Three strictly correlated electrons in a row of two model atoms

On a continuous line, the density ρ is a sum of normalized peaks, with weights 1 for exp(−2|x|) and 2 for exp(−|x − 3|). Pairs at distance d repel with w = 1/(d + 1). V is the least mean repulsion of any plan, a joint distribution of the three positions with density ρ.

Bounds on the repulsion are rounded outwards (lower ones down, upper ones up), but the terms of a sum to the nearest. Gaps come from the printed numbers.

Let N(x) be the mean number to the left of x. For falling, convex w, Seidl's plan is optimal (Colombo, De Pascale and Di Marino): draw t uniformly from (0, 1), and put the electrons where N(x) = t, t + 1 and t + 2. It keeps the count in every interval as steady as whole numbers allow. Here the electrons' territories meet at x = 0.77 and 3.00.

To bound its energy, cut t into K equal slices. Since w is convex, a pair's mean repulsion in a slice is at least w at its mean distance (Jensen), and at most the chord of w there, drawn across all distances that the positions' ranges allow (w at the least, if they are unbounded). For K = 5, with the chords from unrounded positions:
t | ranges of the positions | mean positions | repulsion ≥ | ≤
0 to 0.2 | −∞ to −0.54, 0.77 to 1.51, 3.00 to 3.22 | −1.1096, 1.1278, 3.1085 | 0.3089 + 0.1916 + 0.3355 ≥ 0.836 | 0.999
0.2 to 0.4 | −0.54 to −0.17, 1.51 to 2.10, 3.22 to 3.51 | −0.33, 1.83, 3.36 | 0.31646 + 0.21322 + 0.39526 ≥ 0.924 | 0.946
0.4 to 0.6 | −0.17 to 0.05, 2.10 to 2.49, 3.51 to 3.92 | −0.05, 2.31, 3.70 | 0.2976 + 0.2105 + 0.4184 ≥ 0.926 | 0.942
0.6 to 0.8 | 0.05 to 0.31, 2.49 to 2.78, 3.92 to 4.61 | 0.17, 2.64, 4.22 | 0.2882 + 0.1980 + 0.3876 ≥ 0.873 | 0.891
0.8 to 1 | 0.31 to 0.77, 2.78 to 3.00, 4.61 to ∞ | 0.52, 2.89, 5.61 | 0.2967 + 0.1642 + 0.2688 ≥ 0.729 | 0.890

Averaging over the slices, with the last upper bound standing for V in gap/V:
K | V ≥ | V ≤ | gap/V | time
1 | 0.846 | 2.310 | 170% | 0.01 s
2 | 0.848 | 1.197 | 40% | <0.01 s
5 | 0.8576 | 0.9336 | 8.8% | 0.02 s
20 | 0.8619 | 0.8713 | 1.1% | 0.05 s
100 | 0.86269 | 0.86378 | 0.13% | 0.2 s
500 | 0.862795 | 0.862942 | 0.017% | 1 s

The dual certificate is the Kantorovich potential u, whose slope at x is the leftward force from the other electrons when one is at x. With u(−∞) = 0, uncertified and from unrounded positions:
x | ρ | N(x) | the others | u′ | u
−2 | 0.025 | 0.016 | 0.8, 3.0 | 0.096 | 0.431
−1 | 0.15 | 0.086 | 1.1, 3.1 | 0.145 | 0.551
0 | 1.0 | 0.550 | 2.4, 3.8 | 0.129 | 0.698
1 | 0.27 | 1.068 | −1.1, 3.1 | 0.004 | 0.793
2 | 0.39 | 1.359 | −0.2, 3.4 | 0.071 | 0.823
3 | 1.0 | 1.999 | 0.8, 9.7 | −0.079 | 0.884
4 | 0.37 | 2.632 | 0.1, 2.5 | −0.207 | 0.686
5 | 0.14 | 2.865 | 0.4, 2.9 | −0.133 | 0.516
6 | 0.050 | 2.950 | 0.6, 3.0 | −0.086 | 0.409
7 | 0.018 | 2.982 | 0.7, 3.0 | −0.059 | 0.338

Moving the peaks, with their shapes fixed (K = 200):
centres | V ≥ | V ≤
0, 1.5 | 1.09657 | 1.09707
0, 2.25 | 0.96613 | 0.96662
0, 4.5 | 0.72518 | 0.72555
0, 6 | 0.64333 | 0.64365